A lower bound worked in full for tetrafluorohydrazine (N₂F₄), (4e, 4o)

The model geometry is C2, with these bond lengths in Å: N1–F1, N2–F3 1.42; N1–F2, N2–F4 1.36; N1–N2 1.30. Angles: F1–N1–N2 118°, F2–N1–N2 110°. Dihedrals: F1–N1–N2–F3 −41°, F2–N1–N2–F3 77°. H is the Coulomb Hamiltonian of 4 electrons in the 4 natural orbitals of a ¹A CASSCF/cc-pVDZ solution, with 23 inner orbitals (12 a, 11 b) kept full.

Orbitals (C2 labels; main atomic weights):
1 (a): σ(N1–F1, N2–F3); F1/F3 2p 58%, N 2p 36%
2 (b): σ(N1–F1, N2–F3); F1/F3 2p 66%, N 2p 30%
3 (a): σ*(N1–F1, N2–F3); N 2p 39%, F1/F3 2p 37%
4 (b): mixed; N 2p 49%, F1/F3 2p 30%

With E_pq = Σ_σ a†_pσ a_qσ, and leaving out the constant energy of the nuclei and inner orbitals, H = Σ h_pq E_pq + ½ Σ (pq|rs)(E_pq E_rs − δ_qr E_ps). The integrals below, rounded to whole millihartrees (mEh), define this finite model, whose lower bounds say nothing about the continuum. Those not related to them by permutation symmetry are zero.
h₁₁ = −2060, h₂₂ = −1984, h₃₃ = −1420, h₄₄ = −1338, h₁₃ = −17, h₂₄ = −37
(11|11) = 471, (22|22) = 485, (33|33) = 522, (44|44) = 544, (11|22) = 475, (11|33) = 486, (11|44) = 491, (22|33) = 489, (22|44) = 493, (33|44) = 526
(12|12) = 234, (13|13) = 132, (14|14) = 108, (23|23) = 121, (24|24) = 132, (34|34) = 248
(11|13) = 17, (11|24) = 16, (12|14) = 41, (12|23) = 87, (12|34) = 230, (13|22) = 40, (13|24) = 130, (13|33) = 9, (13|44) = −12, (14|23) = 109, (14|34) = 21, (22|24) = 35, (23|34) = 69, (24|33) = 11, (24|44) = −16

Enclose its lowest singlet energy E by a trial state and a certificate short enough to check.

Energy bounds are rounded outwards (lower ones down, upper ones up), and floors on eigenvalues and the certificate's constant are rounded down. Gaps come from the printed energies.

The determinant Φ with occupations |2200⟩ has E₀ = 2h₁₁ + 2h₂₂ + (11|11) + (22|22) + 4(11|22) − 2(12|12) = −5700. These orthogonal functions have its spin:
E₃₁E₄₂Φ, with squared norm 4 and coupling to Φ 4(13|24) − 2(14|23) = 302
E₃₂²Φ/2, with coupling to Φ (23|23) = 121, lies −2h₂₂ + 2h₃₃ − (22|22) + (33|33) − 4(11|22) + 4(11|33) + 2(12|12) − 2(13|13) = 1413 above it
E₄₁²Φ/2, with coupling to Φ (14|14) = 108
E₃₁²Φ/2, with coupling to Φ (13|13) = 132
E₄₂²Φ/2, with coupling to Φ (24|24) = 132
On Φ and these, H − E₀ has the lower triangle [0; 302, 7066; 121, −678, 1413; 108, −678, 0, 1793; 132, 60, 234, 248, 1613; 132, 60, 248, 234, 0, 1667]. The coefficients 1, −0.06, −0.09, −0.06, −0.06, −0.05 give E ≤ −5700 − 50.1712/1.0322 ≤ −5748.60. Full CI, which is numerically exact, gives E ≤ −5781.851, so the correlation energy E₀ − E is 81.851 mEh.

On 4 electrons, H is a sum over pairs of K = (h + h′)/3 + v, where h and h′ act on the pair's two electrons and v is their repulsion. A singlet has on average 3 singlet and 3 triplet pairs. Each costs at least K's lowest eigenvalue for its spin (the D condition). The normalized pair 11 has 2×(−2060)/3 + 471 = −902.3, and 12 has (−2060 − 1984)/3 + 475 ± 234. Here are K's blocks, as rounded lower triangles, each with a floor on its eigenvalues that was proved by exact elimination.
Singlet 11, 13, 22, 24, 33, 44: [−902.3; 16.0, −542.0; 234.0, 123.0, −837.7; 58.0, 339.0, 32.1, −482.3; 132.0, 4.7, 121.0, 97.6, −424.7; 108.0, 29.7, 132.0, −40.1, 248.0, −348.0] ≥ −1123.6
Singlet 12, 14, 23, 34: [−639.0; 44.7, −533.7; 121.3, 360.0, −524.7; 239.0, 3.3, 67.7, −145.3] ≥ −901.1
Triplet 12, 14, 23, 34: [−1107.0; −37.3, −749.7; 52.7, 100.0, −766.7; 21.0, −38.7, 70.3, −641.3] ≥ −1122.7
Triplet 13, 24: [−806.0; 121.0, −746.3] ≥ −900.8
So E ≥ −3×1123.6 − 3×1122.7 = −6738.9, a gap of 1169% of the correlation energy.

Holes give the Q condition. The full shell has the Fock elements F₁₁ = −2060 + 471 + 2×475 − 234 + 2×486 − 132 + 2×491 − 108 = 841, F₂₂ = −1984 + 485 + 2×475 − 234 + 2×489 − 121 + 2×493 − 132 = 928, F₃₃ = −1420 + 522 + 2×486 − 132 + 2×489 − 121 + 2×526 − 248 = 1603, F₄₄ = −1338 + 544 + 2×491 − 108 + 2×493 − 132 + 2×526 − 248 = 1738, F₁₃ = −43 and F₂₄ = −74, and the energy tr(h + F) = −1692. Its 4 holes have −F for h and the same repulsion, and form 3 singlet and 3 triplet pairs.
Singlet 11, 13, 22, 24, 33, 44: [−89.7; 44.3, −196.7; 234.0, 123.0, −133.7; 58.0, 339.0, 84.4, −263.7; 132.0, 33.0, 121.0, 97.6, −546.7; 108.0, 29.7, 132.0, 12.3, 248.0, −614.7] ≥ −839.6
Singlet 12, 14, 23, 34: [119.3; 81.7, −260.7; 141.3, 360.0, −233.7; 239.0, 23.3, 104.7, −339.7] ≥ −619.2
Triplet 12, 14, 23, 34: [−348.7; −0.3, −476.7; 32.7, 100.0, −475.7; 21.0, −18.7, 33.3, −835.7] ≥ −841.7
Triplet 13, 24: [−460.7; 121.0, −527.7] ≥ −619.8
So E ≥ −1692 − 3×839.6 − 3×841.7 = −6735.9, a gap of 1166%.

Subtracting squares first does better. Let γ_pq = ⟨E_pq⟩ and Γ_pq,rs = Σ_στ ⟨a†_pσ a†_qτ a_sτ a_rσ⟩ = Γ_qp,sr = Γ_rs,pq in a real state, so that ⟨H⟩ = Σ h_pq γ_pq + ½ Σ (pr|qs) Γ_pq,rs. ‖B‖² is ⟨B†B⟩ summed over any spin components, P†_pq = a†_p↑a†_q↓ + a†_q↑a†_p↓ (one term if p = q), and σ_pq = a†_p σ a_q with Pauli's matrices.
s₁ = ‖P†₁₂ + 0.78P†₂₃ + 0.52P†₁₄ + 0.19P†₃₄‖² = 3.8298 − 1.2704γ₁₁ − 1.6084γ₂₂ − 0.6445γ₃₃ − 0.3065γ₄₄ − 1.7576γ₁₃ − 1.3364γ₂₄ + Γ₁₂,₁₂ + Γ₁₂,₂₁ + 0.2704Γ₁₄,₁₄ + 0.2704Γ₁₄,₄₁ + 0.6084Γ₂₃,₂₃ + 0.6084Γ₂₃,₃₂ + 0.0361Γ₃₄,₃₄ + 0.0361Γ₃₄,₄₃ + 1.04Γ₁₂,₁₄ + 1.56Γ₁₂,₂₃ + 1.56Γ₁₂,₃₂ + 0.38Γ₁₂,₃₄ + 1.04Γ₁₂,₄₁ + 0.38Γ₁₂,₄₃ + 0.8112Γ₁₄,₂₃ + 0.8112Γ₁₄,₃₂ + 0.1976Γ₁₄,₃₄ + 0.1976Γ₁₄,₄₃ + 0.2964Γ₂₃,₃₄ + 0.2964Γ₂₃,₄₃
s₂ = ‖P†₁₁ + 0.94P†₂₂ + 0.18P†₃₃ + 0.17P†₄₄‖² = 1.9449 − γ₁₁ − 0.8836γ₂₂ − 0.0324γ₃₃ − 0.0289γ₄₄ + 0.5Γ₁₁,₁₁ + 0.4418Γ₂₂,₂₂ + 0.0162Γ₃₃,₃₃ + 0.01445Γ₄₄,₄₄ + 0.94Γ₁₁,₂₂ + 0.18Γ₁₁,₃₃ + 0.17Γ₁₁,₄₄ + 0.1692Γ₂₂,₃₃ + 0.1598Γ₂₂,₄₄ + 0.0306Γ₃₃,₄₄
s₃ = ‖σ₁₁ − 0.34σ₁₃‖² = 3γ₁₁ + 0.3468γ₃₃ − 2.04γ₁₃ − 3Γ₁₁,₁₁ − 0.2312Γ₁₃,₁₃ − 0.1156Γ₁₃,₃₁ + 2.04Γ₁₁,₁₃
s₄ = ‖P†₁₂ − 0.8P†₂₃ − 0.77P†₁₄ + 0.15P†₃₄‖² = 4.5108 − 1.5929γ₁₁ − 1.64γ₂₂ − 0.6625γ₃₃ − 0.6154γ₄₄ + 1.831γ₁₃ + 1.78γ₂₄ + Γ₁₂,₁₂ + Γ₁₂,₂₁ + 0.5929Γ₁₄,₁₄ + 0.5929Γ₁₄,₄₁ + 0.64Γ₂₃,₂₃ + 0.64Γ₂₃,₃₂ + 0.0225Γ₃₄,₃₄ + 0.0225Γ₃₄,₄₃ − 1.54Γ₁₂,₁₄ − 1.6Γ₁₂,₂₃ − 1.6Γ₁₂,₃₂ + 0.3Γ₁₂,₃₄ − 1.54Γ₁₂,₄₁ + 0.3Γ₁₂,₄₃ + 1.232Γ₁₄,₂₃ + 1.232Γ₁₄,₃₂ − 0.231Γ₁₄,₃₄ − 0.231Γ₁₄,₄₃ − 0.24Γ₂₃,₃₄ − 0.24Γ₂₃,₄₃
s₅ = ‖P†₁₃ + 0.91P†₂₂ + 0.67P†₂₄ + 0.1P†₃₃‖² = 3.7359 − γ₁₁ − 1.277γ₂₂ − 1.01γ₃₃ − 0.4489γ₄₄ − 0.2γ₁₃ − 1.2194γ₂₄ + Γ₁₃,₁₃ + Γ₁₃,₃₁ + 0.41405Γ₂₂,₂₂ + 0.4489Γ₂₄,₂₄ + 0.4489Γ₂₄,₄₂ + 0.005Γ₃₃,₃₃ + 1.82Γ₁₃,₂₂ + 1.34Γ₁₃,₂₄ + 0.2Γ₁₃,₃₃ + 1.34Γ₁₃,₄₂ + 1.2194Γ₂₂,₂₄ + 0.091Γ₂₂,₃₃ + 0.134Γ₂₄,₃₃
s₆ = ‖P†₁₃ + 0.86P†₁₁ + 0.78P†₂₄‖² = 3.9564 − 1.7396γ₁₁ − 0.6084γ₂₂ − γ₃₃ − 0.6084γ₄₄ − 1.72γ₁₃ + 0.3698Γ₁₁,₁₁ + Γ₁₃,₁₃ + Γ₁₃,₃₁ + 0.6084Γ₂₄,₂₄ + 0.6084Γ₂₄,₄₂ + 1.72Γ₁₁,₁₃ + 1.3416Γ₁₁,₂₄ + 1.56Γ₁₃,₂₄ + 1.56Γ₁₃,₄₂
s₇ = ‖E₂₄ + 0.72E₁₃ + 0.19E₃₁ + 0.18E₄₂‖² = 0.0361γ₁₁ + 0.0324γ₂₂ + 0.5184γ₃₃ + γ₄₄ + 0.5545Γ₁₃,₃₁ + 1.0324Γ₂₄,₄₂ + 0.2736Γ₁₁,₃₃ + 0.6392Γ₁₂,₃₄ + 1.5084Γ₁₄,₃₂ + 0.36Γ₂₂,₄₄
s₈ = ‖E₁₄ + 0.89E₂₃ + 0.13E₃₂ + 0.12E₄₁‖² = 0.0144γ₁₁ + 0.0169γ₂₂ + 0.7921γ₃₃ + γ₄₄ + 1.0144Γ₁₄,₄₁ + 0.809Γ₂₃,₃₂ + 0.24Γ₁₁,₄₄ + 0.4736Γ₁₂,₄₃ + 1.8112Γ₁₃,₄₂ + 0.2314Γ₂₂,₃₃

In ⟨H⟩ − 169.2s₁ − 240.2s₂ − 13.9s₃ − 63s₄ − 90s₅ − 49.8s₆ − 141s₇ − 103s₈, these coefficients change:
constant: −3.8298×169.2 − 1.9449×240.2 − 4.5108×63 − 3.7359×90 − 3.9564×49.8 ≥ −1932.61
γ₁₁: −2060 + 1.2704×169.2 + 240.2 − 3×13.9 + 1.5929×63 + 90 + 1.7396×49.8 − 0.0361×141 − 0.0144×103 ≈ −1376.14
γ₂₂: −1984 + 1.6084×169.2 + 0.8836×240.2 + 1.64×63 + 1.277×90 + 0.6084×49.8 − 0.0324×141 − 0.0169×103 ≈ −1257.38
γ₃₃: −1420 + 0.6445×169.2 + 0.0324×240.2 − 0.3468×13.9 + 0.6625×63 + 1.01×90 + 49.8 − 0.5184×141 − 0.7921×103 ≈ −1280.23
γ₄₄: −1338 + 0.3065×169.2 + 0.0289×240.2 + 0.6154×63 + 0.4489×90 + 0.6084×49.8 − 141 − 103 ≈ −1413.73
γ₁₃: −34 + 1.7576×169.2 + 2.04×13.9 − 1.831×63 + 0.2×90 + 1.72×49.8 ≈ 280.04
γ₂₄: −74 + 1.3364×169.2 − 1.78×63 + 1.2194×90 ≈ 149.72
Γ₁₁,₁₁: 235.5 − 0.5×240.2 + 3×13.9 − 0.3698×49.8 ≈ 138.68
Γ₁₂,₁₂: 475 − 169.2 − 63 = 242.8
Γ₁₂,₂₁: 234 − 169.2 − 63 = 1.8
Γ₁₃,₁₃: 486 + 0.2312×13.9 − 90 − 49.8 ≈ 349.41
Γ₁₃,₃₁: 132 + 0.1156×13.9 − 90 − 49.8 − 0.5545×141 ≈ −84.38
Γ₁₄,₁₄: 491 − 0.2704×169.2 − 0.5929×63 ≈ 407.9
Γ₁₄,₄₁: 108 − 0.2704×169.2 − 0.5929×63 − 1.0144×103 ≈ −79.59
Γ₂₂,₂₂: 242.5 − 0.4418×240.2 − 0.41405×90 ≈ 99.12
Γ₂₃,₂₃: 489 − 0.6084×169.2 − 0.64×63 ≈ 345.74
Γ₂₃,₃₂: 121 − 0.6084×169.2 − 0.64×63 − 0.809×103 ≈ −105.59
Γ₂₄,₂₄: 493 − 0.4489×90 − 0.6084×49.8 ≈ 422.3
Γ₂₄,₄₂: 132 − 0.4489×90 − 0.6084×49.8 − 1.0324×141 ≈ −84.27
Γ₃₃,₃₃: 261 − 0.0162×240.2 − 0.005×90 ≈ 256.66
Γ₃₄,₃₄: 526 − 0.0361×169.2 − 0.0225×63 ≈ 518.47
Γ₃₄,₄₃: 248 − 0.0361×169.2 − 0.0225×63 ≈ 240.47
Γ₄₄,₄₄: 272 − 0.01445×240.2 ≈ 268.53
Γ₁₁,₁₃: 34 − 2.04×13.9 − 1.72×49.8 ≈ −80.01
Γ₁₁,₂₂: 234 − 0.94×240.2 ≈ 8.21
Γ₁₁,₂₄: 82 − 1.3416×49.8 ≈ 15.19
Γ₁₁,₃₃: 132 − 0.18×240.2 − 0.2736×141 ≈ 50.19
Γ₁₁,₄₄: 108 − 0.17×240.2 − 0.24×103 ≈ 42.45
Γ₁₂,₁₄: 32 − 1.04×169.2 + 1.54×63 ≈ −46.95
Γ₁₂,₂₃: 174 − 1.56×169.2 + 1.6×63 ≈ 10.85
Γ₁₂,₃₂: 80 − 1.56×169.2 + 1.6×63 ≈ −83.15
Γ₁₂,₃₄: 260 − 0.38×169.2 − 0.3×63 − 0.6392×141 ≈ 86.68
Γ₁₂,₄₁: 82 − 1.04×169.2 + 1.54×63 ≈ 3.05
Γ₁₂,₄₃: 218 − 0.38×169.2 − 0.3×63 − 0.4736×103 ≈ 86.02
Γ₁₃,₂₂: 174 − 1.82×90 = 10.2
Γ₁₃,₂₄: 460 − 1.34×90 − 1.56×49.8 ≈ 261.71
Γ₁₃,₃₃: 18 − 0.2×90 = 0
Γ₁₃,₄₂: 218 − 1.34×90 − 1.56×49.8 − 1.8112×103 ≈ −166.84
Γ₁₄,₂₃: 460 − 0.8112×169.2 − 1.232×63 ≈ 245.13
Γ₁₄,₃₂: 260 − 0.8112×169.2 − 1.232×63 − 1.5084×141 ≈ −167.56
Γ₁₄,₃₄: −24 − 0.1976×169.2 + 0.231×63 ≈ −42.88
Γ₁₄,₄₃: 42 − 0.1976×169.2 + 0.231×63 ≈ 23.12
Γ₂₂,₂₄: 70 − 1.2194×90 ≈ −39.75
Γ₂₂,₃₃: 121 − 0.1692×240.2 − 0.091×90 − 0.2314×103 ≈ 48.33
Γ₂₂,₄₄: 132 − 0.1598×240.2 − 0.36×141 ≈ 42.86
Γ₂₃,₃₄: 138 − 0.2964×169.2 + 0.24×63 ≈ 102.97
Γ₂₃,₄₃: 22 − 0.2964×169.2 + 0.24×63 ≈ −13.03
Γ₂₄,₃₃: 138 − 0.134×90 = 125.94
Γ₃₃,₄₄: 248 − 0.0306×240.2 ≈ 240.65
Sharing each, unrounded, among its equal moments gives new integrals, and a new K.
Singlet 11, 13, 22, 24, 33, 44: [−640.06; 9.43, −620.42; 8.21, 7.21, −640.02; 10.74, 47.44, 7.19, −552.34; 50.19, 66.01, 48.33, 89.05, −340.17; 42.45, 29.70, 42.86, 12.66, 240.65, −405.43] ≥ −648.46
Singlet 12, 14, 23, 34: [−633.24; 3.01, −601.65; 10.52, 38.79, −605.72; 86.35, 36.79, 69.92, −139.04] ≥ −648.31
Triplet 12, 14, 23, 34: [−636.84; −0.05, −442.47; 0.33, 206.34, −394.54; 0.33, 13.67, 33.05, −619.99] ≥ −636.85
Triplet 13, 24: [−451.66; 214.28, −383.80] ≥ −634.68
So E ≥ −1932.61 − 3×648.46 − 3×636.85 = −5788.54, a gap of 8.2%, and with the short trial state −5788.54 ≤ E ≤ −5748.60.

What each square buys, with the weights optimized afresh each time:
square | E ≥ with those up to it | E ≥ with all but it
s₁ | −6295 | −6197
s₂ | −6038 | −6217
s₃ | −5900.1 | −5833.7
s₄ | −5876.3 | −5881.3
s₅ | −5830.7 | −5866.5
s₆ | −5819.9 | −5816.3
s₇ | −5801.7 | −5819.9
s₈ | −5788.2 | −5801.7

A semidefinite program over all squares of aa, a†a† and a†a (DQG) certifies −5782.043 (a gap of 0.23%, in 0.02 s). Adding T1 and T2′, the sums of two squares of cubic operators whose three-electron terms cancel, gives −5781.852 (exact but for rounding).